Three strictly correlated electrons in a dot of 16 squares

In the continuous plane, the density ρ is constant on unit squares, listed with their lowest corners: A (1,0) 0.1, B (2,0) 0.15, C (1,1) 0.2, D (2,1) 0.35, E (3,1) 0.25, F (4,1) 0.1, G (0,2) 0.1, H (1,2) 0.25, J (2,2) 0.4, K (3,2) 0.3, L (4,2) 0.1, M (0,3) 0.05, P (1,3) 0.15, Q (2,3) 0.25, R (3,3) 0.2, Y (4,3) 0.05. Pairs at distance d repel with w = 1/d. V is the least mean repulsion of any plan, a joint distribution of the 3 positions with density ρ.

Bounds on V are rounded outwards (lower ones down, upper ones up). Gaps come from the printed numbers.

With ∫rρ = (7.75, 6.8) and ∫r²ρ = 41.400, the mean d² of a pair is at most (41.400 − 106.303/3) ≈ 5.966, which would need a fixed centre of mass. As w is falling and convex in d², V ≥ 1.228.

A plan on cell centres becomes a continuous one, with the same distances, when all particles slide together across their cells. This one gives V ≤ 1.486:
probability | cells | d² | repulsion, rounded
0.05 | AJR | 5, 13, 2 | 0.447 + 0.277 + 0.707 = 1.431
0.05 | AJY | 5, 18, 5 | 0.447 + 0.236 + 0.447 = 1.130
0.1 | BHK | 5, 5, 4 | 0.447 + 0.447 + 0.500 = 1.394
0.05 | BJR | 4, 10, 2 | 0.500 + 0.316 + 0.707 = 1.523
0.05 | CEQ | 4, 5, 5 | 0.500 + 0.447 + 0.447 = 1.394
0.1 | CJL | 2, 10, 4 | 0.707 + 0.316 + 0.500 = 1.523
0.05 | CKQ | 5, 5, 2 | 0.447 + 0.447 + 0.707 = 1.601
0.1 | DFQ | 4, 4, 8 | 0.500 + 0.500 + 0.354 = 1.354
0.1 | DHR | 2, 5, 5 | 0.707 + 0.447 + 0.447 = 1.601
0.15 | DKP | 2, 5, 5 | 0.707 + 0.447 + 0.447 = 1.601
0.1 | EGJ | 10, 2, 4 | 0.316 + 0.707 + 0.500 = 1.523
0.05 | EHQ | 5, 5, 2 | 0.447 + 0.447 + 0.707 = 1.601
0.05 | EJM | 2, 13, 5 | 0.707 + 0.277 + 0.447 = 1.431

For a lower bound, take any plan and round each coordinate up or down at random, independently and without bias, to a mesh of spacing h. That adds a variance of h²/6 on average, so if w″ ≤ κ the repulsion rises by at most κh²/6 for each pair and axis, or κh² in all. Lowering 1/d to (3c² − d²)/(2c³) for d < c makes κ = 2/c³. Whatever the plan, each cell's weight goes equally to its corners, giving node occupations m. So for any potential u on the nodes, the rounded plan costs at least the mesh bound, Σmu + min(repulsion − Σu), minimized over all their configurations. For h = 1 and c = 2.4, with an optimal u rounded:
y = 0, x = 1, 2, 3: m = 0.025, 0.0625, 0.0375; u = 0.094, 0.187, 0.187
y = 1, x = 1, 2, 3, 4, 5: m = 0.075, 0.2, 0.1875, 0.0875, 0.025; u = 0.261, 0.427, 0.444, 0.299, 0.111
y = 2, x = 0, 1, 2, 3, 4, 5: m = 0.025, 0.1375, 0.3, 0.325, 0.1875, 0.05; u = 0.112, 0.369, 0.554, 0.589, 0.425, 0.167
y = 3, x = 0, 1, 2, 3, 4, 5: m = 0.0375, 0.1375, 0.2625, 0.2875, 0.1625, 0.0375; u = 0.078, 0.315, 0.516, 0.535, 0.371, 0.147
y = 4, x = 0, 1, 2, 3, 4, 5: m = 0.0125, 0.05, 0.1, 0.1125, 0.0625, 0.0125; u = 0, 0.152, 0.278, 0.316, 0.222, 0.07
Rounded down, Σmu is 1.2244 and the minimum is 0.0002, with particles at (2, 1), (2, 3) and (4, 3).

Finer meshes, with upper bounds from sliding plans across cells of side h (the best of which stands for V in gap/V), give
h | nodes | c | mesh bound | κh², rounded up | V ≥ | V ≤ | gap/V | time
1 | 26 | 2.4 | 1.224 | 0.145 | 1.079 | 1.486 | 29% | 0.03 s
1/2 | 83 | 2 | 1.319 | 0.063 | 1.256 | 1.402 | 11% | 0.1 s
1/3 | 172 | 1.9 | 1.339 | 0.033 | 1.306 | 1.389 | 6.0% | 0.8 s
1/4 | 293 | 1.8 | 1.353 | 0.022 | 1.331 | 1.385 | 3.9% | 4 s

Averages over the finest plan (uncertified):
one electron in | the others' centre | nearest neighbour
A, around (1.5, 0.5) | (2.8, 2.7) | 2.3
B, around (2.5, 0.5) | (2.7, 2.8) | 2.1
C, around (1.5, 1.5) | (3.2, 2.5) | 1.9
D, around (2.5, 1.5) | (2.6, 2.9) | 1.8
E, around (3.5, 1.5) | (2.2, 2.6) | 1.9
F, around (4.5, 1.5) | (2.1, 2.4) | 2.2
G, around (0.5, 2.5) | (3.1, 2.3) | 2.3
H, around (1.5, 2.5) | (3.2, 2.3) | 1.8
J, around (2.5, 2.5) | (2.7, 1.9) | 1.8
K, around (3.5, 2.5) | (1.9, 2.1) | 1.8
L, around (4.5, 2.5) | (2.0, 2.2) | 2.1
M, around (0.5, 3.5) | (3.0, 2.1) | 2.6
P, around (1.5, 3.5) | (2.8, 1.8) | 2.0
Q, around (2.5, 3.5) | (2.8, 1.7) | 1.9
R, around (3.5, 3.5) | (2.1, 1.9) | 2.0
Y, around (4.5, 3.5) | (2.2, 2.0) | 2.4